Electrons at fillings 1/7, 3/10 and 4/9 of graphene's N = 3 Landau level, with Rytova–Keldysh screening

Spin-polarized electrons on the infinite plane are confined to graphene's N = 3 Landau level, with ν particles per flux quantum. Lengths are in magnetic lengths ℓ, and energies in e²/ℓ. The sheet is polarizable, with screening length 3. The pair potential is v(r) = ∫₀^∞ exp(−z) dz/√(r² + 9z²), with transform v̂(k) = 2π/(k(1 + 3k)). The level's form factor is F = 1 − (5/4)x + (1/4)x² − (1/96)x³, with x = k². We bound ε, the least interaction energy per particle less the uniform mean field, in this projected model.

Bounds are rounded outwards: lower ones and their terms down, and upper ones (the trial states' energies) up. Gaps and percentages come from the printed numbers.

The guiding centres Rⱼ have a structure factor s = ⟨|Σⱼ exp(ik·Rⱼ)|²⟩/N ≥ 0, averaged over angles and without the mean density's peak. Write x = k² and [f] = ∫s f exp(−x/2) dx. A particle has on average aₘ = 2ν − 2(−1)ᵐ + [Lₘ] ≥ 0 partners of relative angular momentum m, with Laguerre's Lₘ(x). The statistics make aₘ = 0 for even m. With U = (1 − (5/4)x + (1/4)x² − (1/96)x³)² v̂/(4π), ε = ε₀ + [U]/2, where ε₀ = −½∫U exp(−x/2) dx = −0.15148, rounded down. Since s ≥ 0, any W ≤ U has [W] ≤ [U]. A certificate is a W whose moment the constraints bound from below. Interval arithmetic proves each inequality for all x > 0.

Those are the pair constraints. For three-fermion operators O, ⟨O†O + OO†⟩ ≥ 0 gives matrix conditions on the same unknowns. T2 is for a pair with odd m and a hole with angular momentum j about it, up to some m + j. Its diagonal is aₘ/4 + [ψ] ≥ 1, where ψ = 2(i!/(i + l)!) xˡ Lᵢ⁽ˡ⁾(x)² exp(−x/2), i = min(m, j) and l = |m − j|. T1 is for three particles, up to some total angular momentum, and starts with 3a₁ + a₃ ≥ 16 − 16/(3ν).

ν = 1/7.
W = 0.0108L₀ + 0.0029L₂ + 0.0037L₃ + 0.0057L₄ + 0.0055L₅ + 0.0031L₆ + 0.0011L₇ = 0.0328 − 0.0935x + 0.1728x²/2 − 0.182x³/6 + 0.1182x⁴/24 − 0.0472x⁵/120 + 0.0108x⁶/720 − 0.0011x⁷/5040 ≤ U

x | 0.5 | 1 | 2 | 4.1 | 7 | 9.7 | 15
U | 0.04310 | 0.00001 | 0.02295 | 0.01432 | 0.01817 | 0.1297 | 0.1144
W | 0.00415 | −0.00009 | 0.01588 | 0.01422 | 0.00673 | 0.1257 | −0.09544

So [W] = 0.0244 − 0.0656ν + 0.0037a₃ + 0.0055a₅ + 0.0011a₇, and ε ≥ −0.15148 + 0.00751 = −0.14397.

ν = 3/10.
W = 0.00814L₀ + 0.00287L₂ + 0.00249L₃ + 0.00422L₄ + 0.00394L₅ + 0.00213L₆ + 0.00055L₇ = 0.02434 − 0.06642x + 0.11856x²/2 − 0.12062x³/6 + 0.07512x⁴/24 − 0.02827x⁵/120 + 0.00598x⁶/720 − 0.00055x⁷/5040 ≤ U

x | 0.5 | 1 | 2 | 5 | 7 | 11 | 15
U | 0.04310 | 0.00001 | 0.02295 | 0.00265 | 0.01817 | 0.1820 | 0.1144
W | 0.00363 | −7×10⁻⁷ | 0.01085 | 0.00262 | 0.01163 | 0.1817 | 0.03755

So [W] = 0.02076 − 0.04868ν + 0.00249a₃ + 0.00394a₅ + 0.00055a₇, and ε ≥ −0.15148 + 0.00307 = −0.14841.

ν = 4/9. Use T2 for m = 3 and j = 2, with ψ = (2/3)x(3 − 3x + (1/2)x²)² exp(−x/2). The optimum with pair constraints alone violates it, with a₃/4 + [ψ] = 0.854.
W = 0.002249L₀ + 0.000065L₂ + 0.00136L₃ + 0.001844L₄ + 0.001342L₅ + 0.000591L₆ + 0.000046L₇ + 0.00544ψ = 0.007497 − 0.022164x + 0.03846x²/2 − 0.035586x³/6 + 0.019029x⁴/24 − 0.005854x⁵/120 + 0.000913x⁶/720 − 0.000046x⁷/5040 + 0.00544ψ ≤ U

x | 0.5 | 1 | 2 | 4 | 7.1 | 10 | 15.4
U | 0.04310 | 0.00001 | 0.02295 | 0.01587 | 0.02083 | 0.1433 | 0.08951
W | 0.00426 | −0.00007 | 0.00651 | 0.00697 | 0.02081 | 0.1343 | 0.08909

So [W] = 0.009442 − 0.014994ν + 0.001342a₅ + 0.000046a₇ + 0.00544(a₃/4 + [ψ] − 1), and ε ≥ −0.15148 + 0.00138 = −0.15010.

Upper bounds come from Hartree–Fock states. Uniform occupation gives νε₀, and each density wave adds its direct energy less its exchange.

State | ν = 1/7 | ν = 3/10 | ν = 4/9
uniform occupation | −0.0216 | −0.0454 | −0.0673
stripes | −0.1201 (period 7.1) | −0.1339 (period 6.7) | −0.1394 (period 6.7)
triangular Wigner crystal | −0.1356 | −0.1321 | −0.1359
triangular crystal of 2-particle bubbles | −0.1230 | −0.1391 | −0.1374
triangular crystal of 3-particle bubbles | −0.0943 | −0.1377 | −0.1409
triangular crystal of 4-particle bubbles | – | −0.1281 | −0.1405
triangular crystal of 5-particle bubbles | – | −0.1142 | −0.1372

Optimized lower bounds follow, first from the pair constraints up to a given m, and last with one group of them left out.

Constraints | ν = 1/7 | ν = 3/10 | ν = 4/9 | Time
s ≥ 0 alone | −0.1515 | −0.1515 | −0.1515 | –
m ≤ 1 | −0.1515 | −0.1515 | −0.1515 | 0.09 s
m ≤ 3 | −0.1515 | −0.1515 | −0.1515 | 0.09 s
m ≤ 5 | −0.1493 | −0.1506 | −0.1512 | 0.04 s
m ≤ 7 | −0.1438 | −0.1484 | −0.1504 | 0.09 s
m ≤ 11 | −0.1423 | −0.1482 | −0.1502 | 0.09 s
m ≤ 15 | −0.1423 | −0.1482 | −0.1502 | 0.1 s
m ≤ 19 | −0.1422 | −0.1482 | −0.1502 | 0.1 s
pairs and T1 to 15 | −0.1422 | −0.1482 | −0.1484 | 0.3 s
pairs and T2 to 4 | −0.1422 | −0.1481 | −0.1501 | 0.1 s
pairs and T2 to 10 | −0.1422 | −0.1469 | −0.1480 | 0.3 s
pairs and T1 to 15 and T2 to 16 | −0.1421 | −0.1466 | −0.1477 | 1.3 s
m ≤ 19 without the statistics' zeros | −0.1422 | −0.1483 | −0.1504 | –
m ≤ 19 without aₘ ≥ 0 | −0.1514 | −0.1514 | −0.1514 | –

With gaps relative to the best trial state's gain over uniform occupation:
At ν = 1/7, −0.1421 ≤ ε ≤ −0.1356 (5.7%); T1 and T2 close 1.5% of the gap that pairs leave.
At ν = 3/10, −0.1466 ≤ ε ≤ −0.1391 (8.0%); T1 and T2 close 18% of the gap that pairs leave.
At ν = 4/9, −0.1477 ≤ ε ≤ −0.1409 (9.2%); T1 and T2 close 27% of the gap that pairs leave.

The first amplitudes at the relaxations' optima are uncertified, and 0 means under 0.0005.

m | 1 | 3 | 5 | 7
pseudopotential Vₘ | 0.241 | 0.214 | 0.192 | 0.168
ν = 1/7: aₘ with pair constraints | 0 | 0 | 0 | 0
with T1 and T2 | 0 | 0 | 0 | 0
in the best trial state | 0 | 0.01 | 0.10 | 0.39
ν = 3/10: aₘ with pair constraints | 1.35 | 0 | 0 | 0
with T1 and T2 | 1.26 | 0.11 | 0 | 0.99
in the best trial state | 1.02 | 0.20 | 0.74 | 1.33
ν = 4/9: aₘ with pair constraints | 2.07 | 0.78 | 0 | 1.92
with T1 and T2 | 1.82 | 0.96 | 0.67 | 1.99
in the best trial state | 1.59 | 1.14 | 1.34 | 1.82